Moment hierarchy for the mixed-field Ising antiferromagnet on the anisotropic kagome lattice, J = (1, 0.8), g = 3, h = 1.5

Spins 1/2 with Pauli matrices X, Y, Z sit on the infinite anisotropic kagome lattice. Its 2D cell has three sites (A, B1, B2), and B1(0,1) is B1 shifted by (0,1) cells. Each cell's six bonds form two symmetry classes:
class 1, J₁ = 1: A–B1, A–B1(0,1), A–B2, A–B2(−1,1) (making a connected net)
class 2, J₂ = 0.8: B1–B2, B1–B2(−1,0) (making chains)
H = Σ J ZᵢZⱼ − h Σ Xᵢ − g Σ Zᵢ counts each bond once, with g = 3 and h = 1.5. Bound the ground-state energy per site, e.

Bounds and proved ranges are rounded outwards (lower ends down, upper ends up). Gaps and percentages come from the printed numbers.

Let z₁, z₂ be the means of ⟨ZZ⟩ over each class, x(A), x(B) those of ⟨X⟩ over each letter's sites and m(A), m(B) those of ⟨Z⟩ over each letter's sites. Then e = (4/3)z₁ + (8/15)z₂ − 0.5 x(A) − x(B) − m(A) − 2m(B). Squares give a first bound. Products are symmetrized, so that anticommuting strings cancel, and a string outside H is bounded by ±1.
Call A site 0 and B1, B2, B1(0,1), B2(−1,1) sites 1 to 4, with T₁ = Z₀Z₁+Z₀Z₂+Z₀Z₃+Z₀Z₄, T₂ = X₀ and T₃ = Z₀. For V = −1.32 − 0.3 T₁ + 0.94 T₂ + T₃,
  0 ≤ V² = 1.7424 + 0.792 T₁ − 2.4816 T₂ − 2.64 T₃ + 0.09 T₁² − 0.564 T₁T₂ − 0.6 T₁T₃ + 0.8836 T₂² + 1.88 T₂T₃ + T₃².
On average T₁ = 4z₁, T₂ = x(A), T₃ = m(A), T₁² ≤ 12 + 4z₂, T₁T₂ = 0, T₁T₃ = 4m(B), T₂² = 1, T₂T₃ = 0 and T₃² = 1, so 3.168 z₁ + 0.36 z₂ − 2.4816 x(A) − 2.64 m(A) − 2.4 m(B) ≥ −4.706.
Call B1 site 0 and A, A(0,−1), B2, B2(−1,0) sites 1 to 4, with T₁ = Z₀Z₁+Z₀Z₂, T₂ = Z₀Z₃+Z₀Z₄, T₃ = X₀ and T₄ = Z₀. For V = −1.27 − 0.26 T₁ − 0.2 T₂ + 0.87 T₃ + T₄,
  0 ≤ V² = 1.6129 + 0.6604 T₁ + 0.508 T₂ − 2.2098 T₃ − 2.54 T₄ + 0.0676 T₁² + 0.104 T₁T₂ − 0.4524 T₁T₃ − 0.52 T₁T₄ + 0.04 T₂² − 0.348 T₂T₃ − 0.4 T₂T₄ + 0.7569 T₃² + 1.74 T₃T₄ + T₄².
On average T₁ = 2z₁, T₂ = 2z₂, T₃ = x(B), T₄ = m(B), T₁² ≤ 4, T₁T₂ ≤ 2 + 2z₁, T₁T₃ = 0, T₁T₄ = 2m(A), T₂² ≤ 4, T₂T₃ = 0, T₂T₄ = 2m(B), T₃² = 1, T₃T₄ = 0 and T₄² = 1, so 1.5288 z₁ + 1.016 z₂ − 2.2098 x(B) − 1.04 m(A) − 3.34 m(B) ≥ −4.0082.
Multiplying by 0.2015 and 0.4525 and adding gives e ≥ −2.76197 + R, with the remainder R = 0.0032 z₁ + 0.00106 z₂ + 0.00005 x(A) − 0.00007 x(B) + 0.00256 m(A) − 0.00505 m(B) (rounded away from zero). Since z₁ ≥ −1, z₂ ≥ −1, x(A) ≥ −1, x(B) ≤ 1, m(A) ≥ −1 and m(B) ≤ 1, R ≥ −0.01199. So e ≥ −2.7740.

Any state bounds e from above. These repeat a unit along the given cell vectors, perhaps with commuting or disjoint gates on top, so that interval arithmetic can evaluate them on the infinite lattice.
optimized unit | repeated by | e ≤
three unentangled spins | (1,0) (0,1) | −2.3631
three spins with 6 commuting gates exp(−iθSᶻSᶻ), one a bond, in local axes | (1,0) (0,1) | −2.4422
two 12-site clusters | (2,0) (2,−4) | −2.4289
one 15-site cluster joined by three 4-site gates | (2,−3) (1,1) | −2.4544

The matrix ⟨P†Q⟩ over any list of operators is positive semidefinite in every state. A ground state averaged over symmetries keeps its energy, so entries can be equated under translations and 4 point operations, and many vanish or coincide by spin symmetries and time reversal. Optimizing over the remaining entries, or moments, is a semidefinite program, whose dual certificate is verified in interval arithmetic. Lists are centred on A and B1, with 1 included, and reach is the sum of an operator's sites' distances from the centre, in bonds. For example, with A, B1, B2, B1(0,1) as sites 0 to 3, the matrix's real part includes
P \ Q | Z₀ | Z₁ | Z₂ | Z₃ | iY₀
Z₀ | 1 | z₁ | z₁ | z₁ | x(A)
Z₁ | z₁ | 1 | z₂ | ⟨Z₁Z₃⟩ | 0
Z₂ | z₁ | z₂ | 1 | ⟨Z₂Z₃⟩ | 0
Z₃ | z₁ | ⟨Z₁Z₃⟩ | ⟨Z₂Z₃⟩ | 1 | 0
iY₀ | x(A) | 0 | 0 | 0 | 1

rung | operators added (how many at each centre) | moments | e ≥ | relative gap to −2.4544 | seconds
1 | X, Y, Z to reach 1 (15+15); H's own bond strings to reach 1 (4+4) | 48 | −2.4796 | 1.0% | <0.1
2 | X, Y, Z to reach 3 (81+81); H's own bond strings to reach 4 (18+18) | 446 | −2.4682 | 0.56% | 0.4
3 | other Pauli strings on bonds to reach 2 (48+48) | 1288 | −2.4579 | 0.14% | 2
4 | X, Y, Z to reach 4 (135+135); H's own bond strings to reach 8 (76+76); other Pauli strings on bonds to reach 5 (272+272) | 6844 | −2.4569 | 0.10% | 110

Starting from rung 3's −2.4579, each group of operators is either dropped or extended by one shell, and the extensions' gains were used to choose rung 4:
operators | e ≥ if dropped | next reach (how many) | moments | e ≥ if extended
X, Y, Z | −2.4694 | 4 (135+135) | 1900 | −2.4577
H's own bond strings | −2.4583 | 5 (34+34) | 1525 | −2.4578
other Pauli strings on bonds | −2.4682 | 3 (112+112) | 2492 | −2.4572
Dropping X, Y, Z costs most, 0.0115 or 329% of that rung's gap. Of the extensions that were run, that of other Pauli strings on bonds gains most, 0.0007 or 20% of that rung's gap.

Rung 4 raises the −2.7740 worked out above to −2.4569, with a separate certificate that isn't printed. So −2.4569 ≤ e ≤ −2.4544, which is 0.0913 to 0.0938 below the unentangled state's −2.3631. Diagonalizing 12 sites with periods (2,0) (1,−2) gives an uncertified −2.4585, which the lower bound rules out for the infinite lattice. Minimizing and maximizing a mean under rung 3 and e ≤ −2.4544 bounds it too.
symmetry-averaged mean | rung 4, uncertified | best trial state | proved range
z₁ | −0.0003 | 0.007 | −0.097 to 0.081
z₂ | 0.301 | 0.311 | 0.185 to 0.410
x(A) | 0.893 | 0.900 | not run
x(B) | 0.741 | 0.742 | not run
m(A) | 0.236 | 0.233 | not run
m(B) | 0.597 | 0.602 | 0.521 to 0.666
ZZ on A–B1(1,0) (2 steps) | 0.160 | not run | 0.058 to 0.248
ZZ on A–A(0,1) (2 steps) | 0.103 | not run | 0.022 to 0.212
ZZ on A–A(1,0) (3 steps) | 0.044 | not run | −0.080 to 0.176
ZZ on A–B1(−1,0) (3 steps) | 0.139 | not run | not run
ZZ on A–A(1,1) (4 steps) | 0.056 | not run | not run

At other values of g, rung 3 and a state with commuting gates, its repeating unit and angles chosen afresh for each row, give these bounds, beside some of the rung's uncertified means:
g | e ≥ | e ≤ | relative gap | m(A) | m(B) | ZZ on A–B1(1,0)
0 | −1.7291 | −1.7042 | 1.5% | 0.00 | 0.00 | 0.05
1 | −1.8152 | −1.7893 | 1.4% | −0.07 | 0.29 | 0.02
2 | −2.0614 | −2.0386 | 1.1% | −0.01 | 0.48 | 0.03
4 | −3.0156 | −3.0092 | 0.21% | 0.52 | 0.70 | 0.37
5 | −3.7280 | −3.7265 | 0.040% | 0.72 | 0.81 | 0.58
7 | −5.4509 | −5.4508 | 0.0018% | 0.91 | 0.92 | 0.84